A relativistic kinetic energy with a quadratic-plus-quartic potential in two dimensions

(a) A particle in two dimensions has H = √(p² + M²) + V with M = 2 and V = r⁴ − r²/4 (ħ = c = 1). Enclose its lowest energy E₀ with angular momentum ℓ = 1.
(b) As in (a), with V = r⁴ − r²/2.

Bounds are rounded outwards (lower ones down, upper ones up). Gaps and percentages come from the rounded numbers as printed.

(a) Writing ψ = re^(iθ)f(r) makes f a radial function in 4 dimensions, on which |p| acts as it does there. As e^(−t|p|) preserves positivity, Barta's |p| ≥ (|p|φ)/φ holds for φ > 0. On the Poisson kernel b(b² + r²)^(−5/2), and on its integral over b, |p| acts as −∂/∂b. By Cauchy–Schwarz, √(p² + M²) ≥ k|p| + M√(1 − k²) for 0 ≤ k ≤ 1.

φ = (1 + r²)^(−3/2) gives |p| ≥ 3/(1 + r²). With k = 3/5 and U = V + (3/5)(3/(1 + r²)),
  (r² + 1)(U − 33/25) = r⁶ + 3r⁴/4 − 157r²/100 + 12/25 = r²(r² − 1/2)² + (7/4)(r² − 13/25)² + 17/2500 ≥ 0
so E₀ ≥ 33/25 + 8/5 = 73/25 = 2.92.

φ = (1 + r²)^(−5/2) gives |p| ≥ (4 − r²)/(1 + r²). With k = 4/5 and U = V + (4/5)((4 − r²)/(1 + r²)),
  (r² + 1)(U − 11/6) = r⁶ + 3r⁴/4 − 173r²/60 + 41/30 = r²(r² − 2/3)² + (25/12)(r² − 4/5)² + r²/180 + 1/30 ≥ 0
so E₀ ≥ 11/6 + 6/5 = 91/30 > 3.03.

Upper bound. The state f = e^(−a²r²/2) has ⟨H⟩ ≤ √(2a² + 4) + 6/a⁴ − 1/(2a²), by concavity of the root. That is least near a = 1.80, and a = 7/4 gives E₀ ≤ 9√2/4 + 1536/2401 − 8/49 < 3.66.

So 3.03 ≤ E₀ ≤ 3.66, a gap of 40% of the height above M + min V (1.59). Numerically (uncertified) E₀ ≈ 3.572. On the same scale the lower bounds 2.92 and 3.03 miss it by 41% and 34%, and the upper by 5.5%.

(b) φ = (1 + r²)^(−3/2) gives |p| ≥ 3/(1 + r²). With k = 3/5 and U = V + (3/5)(3/(1 + r²)),
  (r² + 1)(U − 59/50) = r⁶ + r⁴/2 − 42r²/25 + 31/50 = (r² − 3/5)²(r² + 17/10) + 1/125 ≥ 0
so E₀ ≥ 59/50 + 8/5 = 139/50 = 2.78.

φ = (1 + r²)^(−5/2) gives |p| ≥ (4 − r²)/(1 + r²). With k = 3/5 and U = V + (3/5)((4 − r²)/(1 + r²)),
  (r² + 1)(U − 51/40) = r⁶ + r⁴/2 − 19r²/8 + 9/8 = (r² − 3/4)²(r² + 2) + r²/16 ≥ 0
so E₀ ≥ 51/40 + 8/5 = 23/8 > 2.87.

Upper bound. The state f = e^(−a²r²/2) has ⟨H⟩ ≤ √(2a² + 4) + 6/a⁴ − 1/a², by concavity of the root. That is least near a = 1.75, and a = 5/3 gives E₀ ≤ √86/3 + 486/625 − 9/25 = 261/625 + √86/3 < 3.51.

So 2.87 ≤ E₀ ≤ 3.51, a gap of 44% of the height above M + min V (1.47). Numerically (uncertified) E₀ ≈ 3.412. On the same scale the lower bounds 2.78 and 2.87 miss it by 43% and 37%, and the upper by 6.7%.